Lowest level of a polyomino of 19 squares with free, attractive and hard walls

· · A B · · ·
· · C D · · ·
E F G H I J K
L M N O P Q R
· S · · · · ·

In the union of these 19 unit squares, a particle has the energy ∫|∇ψ|² + ∮αψ², so that ∂ψ/∂n + αψ = 0 on the boundary. Here α = ∞ (hard, ψ = 0) along the bottom of L; α = −1 along the left of EL and the top of EF; and α = 0 (free, or Neumann) on every other wall. Bound the lowest eigenvalue λ, in the continuum, and decide its sign. How does λ respond to a change of one wall?

Bounds are rounded outwards (lower ones down, upper ones up). Gaps come from the printed numbers.

Along a straight run of squares, the energy per unit probability is at least the lowest level of an interval with the same length and end coefficients.

direction | runs | length | α at the ends | level ≥
along x | AB, CD | 2 | 0, 0 | 0
along x | EFGHIJK, LMNOPQR | 7 | −1, 0 | −1.0001
along x | S | 1 | 0, 0 | 0
along y | ACGN, BDHO | 4 | 0, 0 | 0
along y | EL | 2 | −1, ∞ | −0.9169
along y | FMS | 3 | −1, 0 | −1.0097
along y | IP, JQ, KR | 2 | 0, 0 | 0

No square's two runs are cheaper than F's, so slicing gives λ ≥ −2.0098.

From above, try a piecewise bilinear ψ with these corner values:

 ·  ·  0  0  0  ·  ·  ·
 ·  ·  0  0  0  ·  ·  ·
18  6  1  0  0  0  0  0
 6  2  1  0  0  0  0  0
 0  0  0  0  0  0  0  0
 ·  0  0  ·  ·  ·  ·  ·

Summed over A to S, ∫|∇ψ|² = (0 + 0 + 4 + 0 + 832 + 94 + 6 + 0 + 0 + 0 + 0 + 136 + 16 + 4 + 0 + 0 + 0 + 0 + 0)/6 = 182 and ∫ψ² = (0 + 0 + 4 + 0 + 2704 + 268 + 12 + 0 + 0 + 0 + 0 + 208 + 28 + 4 + 0 + 0 + 0 + 0 + 0)/36 = 269/3. The integral of ψ² is 1015/3 where α = −1. So λ ≤ −469/269 ≤ −1.743.

Hersch's method gives each shared edge its own number p, and adds p∫ψ² over that edge to the energy on one side and −p∫ψ² on the other, which changes nothing in total. Each square then separates into intervals with these Robin coefficients at their ends (α at walls), and λ is at least the lowest square's level. The table gives each interval's two coefficients and its ground state, with rounded constants and coordinates measured within the square, and adds up the exact levels, each rounded down.

square | x ends: ground state | y ends: ground state | level ≥
A | (0, 0.322): cos(0.539x) | (−1.334, 0): cosh(1.48(1−y)) | 0.2902 − 2.1900 = −1.8998
B | (−0.322, 0): cosh(0.600(1−x)) | (−1.05, 0): cosh(1.24(1−y)) | −0.3598 − 1.5410 = −1.9008
C | (0, 1.461): cos(0.980x) | (−1.678, 1.334): cosh(1.69(1−y) + 1.1) | 0.9603 − 2.8613 = −1.9010
D | (−1.461, 0): cosh(1.59(1−x)) | (−0.109, 1.05): cos(0.789y + 0.14) | −2.5226 + 0.6226 = −1.9000
E | (−1, 1.068): sinh(0.990(1−x) + 1.6) | (1.267, −1): sinh(0.960y + 0.99) | −0.9792 − 0.9226 = −1.9018
F | (−1.068, 1.979): sinh(0.967(1−x) + 0.53) | (1.117, −1): sinh(0.982y + 1.4) | −0.9350 − 0.9646 = −1.8996
G | (−1.979, 1.382): cosh(1.99(1−x) + 0.85) | (0.935, 1.678): cos(1.44y − 0.58) | −3.9695 + 2.0692 = −1.9003
H | (−1.382, 1.356): cosh(1.38(1−x) + 2.3) | (−0.085, 0.109): cos(0.121y + 0.61) | −1.9148 + 0.0146 = −1.9002
I | (−1.356, 1.36): sinh(1.36(1−x) + 3.2) | (−0.06, 0): cosh(0.247(1−y)) | −1.8380 − 0.0613 = −1.8993
J | (−1.36, 1.211): cosh(1.37(1−x) + 1.4) | (−0.021, 0): cosh(0.145(1−y)) | −1.8794 − 0.0212 = −1.9006
K | (−1.211, 0): cosh(1.38(1−x)) | (−0.006, 0): cosh(0.0775(1−y)) | −1.8935 − 0.0061 = −1.8996
L | (−1, 0.832): cosh(1.03(1−x) + 1.1) | (∞, −1.267): sinh(0.919y) | −1.0554 − 0.8451 = −1.9005
M | (−0.832, 0.871): sinh(0.823(1−x) + 1.8) | (1.214, −1.117): sinh(1.11y + 1.5) | −0.6773 − 1.2225 = −1.8998
N | (−0.871, 1.408): sinh(0.767(1−x) + 0.61) | (0, −0.935): cosh(1.15y) | −0.5881 − 1.3122 = −1.9003
O | (−1.408, 1.398): cosh(1.41(1−x) + 2.8) | (0, 0.085): cos(0.287y) | −1.9843 + 0.0826 = −1.9017
P | (−1.398, 1.375): cosh(1.40(1−x) + 2.4) | (0, 0.06): cos(0.243y) | −1.9587 + 0.0588 = −1.8999
Q | (−1.375, 1.217): cosh(1.39(1−x) + 1.4) | (0, 0.021): cos(0.144y) | −1.9217 + 0.0208 = −1.9009
R | (−1.217, 0): cosh(1.38(1−x)) | (0, 0.006): cos(0.0774y) | −1.9074 + 0.0059 = −1.9015
S | (0, 0): 1 | (0, −1.214): cosh(1.38y) | −1.9005

Hence λ ≥ −1.9018, set by E. Subdividing tightens this. Each row below uses the optimal p on its grid for the lower bound, and Rayleigh–Ritz with piecewise biquadratic functions for the upper one. The best trial state's kinetic energy is 2.35. Graded parts grow as 1:3:5:… from both ends.

parts per side | numbers p | functions | lower | upper | gap/kinetic energy | time
1 | 26 | 98 | −1.9014 | −1.8853 | 0.69% | 9 ms
2 equal | 128 | 348 | −1.8970 | −1.8900 | 0.30% | 20 ms
4 graded | 560 | 1304 | −1.8938 | −1.8914 | 0.10% | 50 ms
8 graded | 2336 | 5040 | −1.89256 | −1.89176 | 0.034% | 0.2 s
16 graded | 9536 | 19808 | −1.89214 | −1.89186 | 0.012% | 1.1 s

The attraction pulls λ below zero, which the bilinear trial state is the first to prove.

With a single wall changed, the same two methods give these enclosures of λ, for seven of the twelve walls.

wall | α | lower | upper
bottom of L | ∞ → 0 | −2.027 | −2.026
left of EL | −1 → 0 | −0.5852 | −0.5831
top of EF | −1 → 0 | −0.4106 | −0.4086
top of IJK | 0 → ∞ | −1.893 | −1.891
right of S | 0 → ∞ | −1.891 | −1.890
bottom of S | 0 → ∞ | −1.892 | −1.891
right of BD | 0 → ∞ | −1.893 | −1.891